Bound states of a network with three attractive vertices and two leads

The wires are CE, EH, GI of length 1; AB, BC, CF, FG of length 2; BD, DI of length 3. Half-infinite leads start at C and G. A continuous ψ has the energy ∫ψ′² + Σαψ(vertex)², with α = −1 at E, H and I; α = 0 at A, B and G; α = 2 at C, D and F. Count the levels λ = −κ² below the continuum, and bound them.

Bounds on λ and κ are rounded outwards (lower ones down, upper ones up), and for the supersolution κ coth κℓ is rounded down and κ/sinh κℓ up. Percentages and factors come from the printed bounds, and are rounded up.

For given vertex values, named after the vertices, the least energy is approached with ψ linear on the wires and nearly constant on the leads:

A²/2 + 4B²/3 + 4C² + 8D²/3 + E² + 3F² + 3G²/2 + I²/3 − AB − BC − 2BD/3 − 2CE − CF − 2DI/3 − 2EH − FG − 2GI
= (1/2)(A − B)² + (5/6)(B − 3C/5 − 2D/5)² + (38/15)(D − 3C/38 − 5I/38)² + (E − C − H)² − (H + C)² + (70/19)(C − 19F/140 − I/140)² + (821/280)(F − 140G/821 − I/821)² + (2323/1642)(G − 1643I/2323)² − (972/2323)I².

With two negative squares, there are exactly two negative levels.

Cutting every wire at its midpoint lowers all levels, and forcing ψ = 0 at a vertex's neighbours raises the lowest. Either way, each attractive vertex is left at the centre of a star, whose κ solves one equation.

vertex | cut star | pinned star
E | κ[2 tanh(κ/2)] = 1, κ ≤ 1.044 | unbound: Σ1/ℓ = 2 ≥ 1
H | κ[tanh(κ/2)] = 1, κ ≤ 1.544 | unbound: Σ1/ℓ = 1 ≥ 1
I | κ[tanh(κ/2) + tanh(3κ/2)] = 1, κ ≤ 0.816 | unbound: Σ1/ℓ = 4/3 ≥ 1

So λ₁ ≥ −2.39. No pinned star binds, though the network does.

For given vertex values, the least energy plus κ²∫ψ² is a quadratic form. Its matrix Q has the diagonal α + κ×(leads) + Σκ coth κℓ and the off-diagonals −κ/sinh κℓ. At κ = 1.14, (κ coth κℓ, κ/sinh κℓ) is (1.399, 0.813) for ℓ = 1; (1.164, 0.236) for ℓ = 2; (1.142, 0.075) for ℓ = 3. Rounded down and applied to (1, 1, 3, 1, 24, 1, 1, 50, 1), Q gives

A: 1.164×1 − 0.236×1 = 0.928
B: 3.470×1 − 0.236×(1 + 3) − 0.075×1 = 2.451
C: 6.867×3 − 0.236×(1 + 1) − 0.813×24 = 0.617
D: 4.284×1 − 0.075×(1 + 1) = 4.134
E: 1.798×24 − 0.813×(3 + 50) = 0.063
F: 4.328×1 − 0.236×(3 + 1) = 3.384
G: 3.703×1 − 0.236×1 − 0.813×1 = 2.654
H: 0.399×50 − 0.813×24 = 0.438
I: 1.541×1 − 0.075×1 − 0.813×1 = 0.653

Such a positive vector with no negative row (a supersolution) makes Q positive semidefinite, so λ₁ ≥ −1.2996. In general Q has one negative pivot for each level below −κ². Take the pivots from A to I.

At κ = 1.131 they are 1.16, 3.40, 6.82, 4.27, 1.69, 4.30, 3.67, 0.0012, 1.35, and at 1.13 the negative one is H's −7.6×10⁻⁵, so −1.2792 ≤ λ₁ ≤ −1.2769.
At κ = 0.38 they are 0.593, 1.30, 4.45, 2.87, 0.881, 3.13, 1.95, −1.04, 0.00093, and at 0.379 the negative ones are H's −1.0 and I's −0.00060, so −0.14440 ≤ λ₂ ≤ −0.14364.

Against those upper bounds, κ² of the deepest cut stars overstates the binding energies by at most 87% and a factor of 7.6, and the supersolution, with κ set just above the numerical ground state's, overstates the first by at most 1.8%.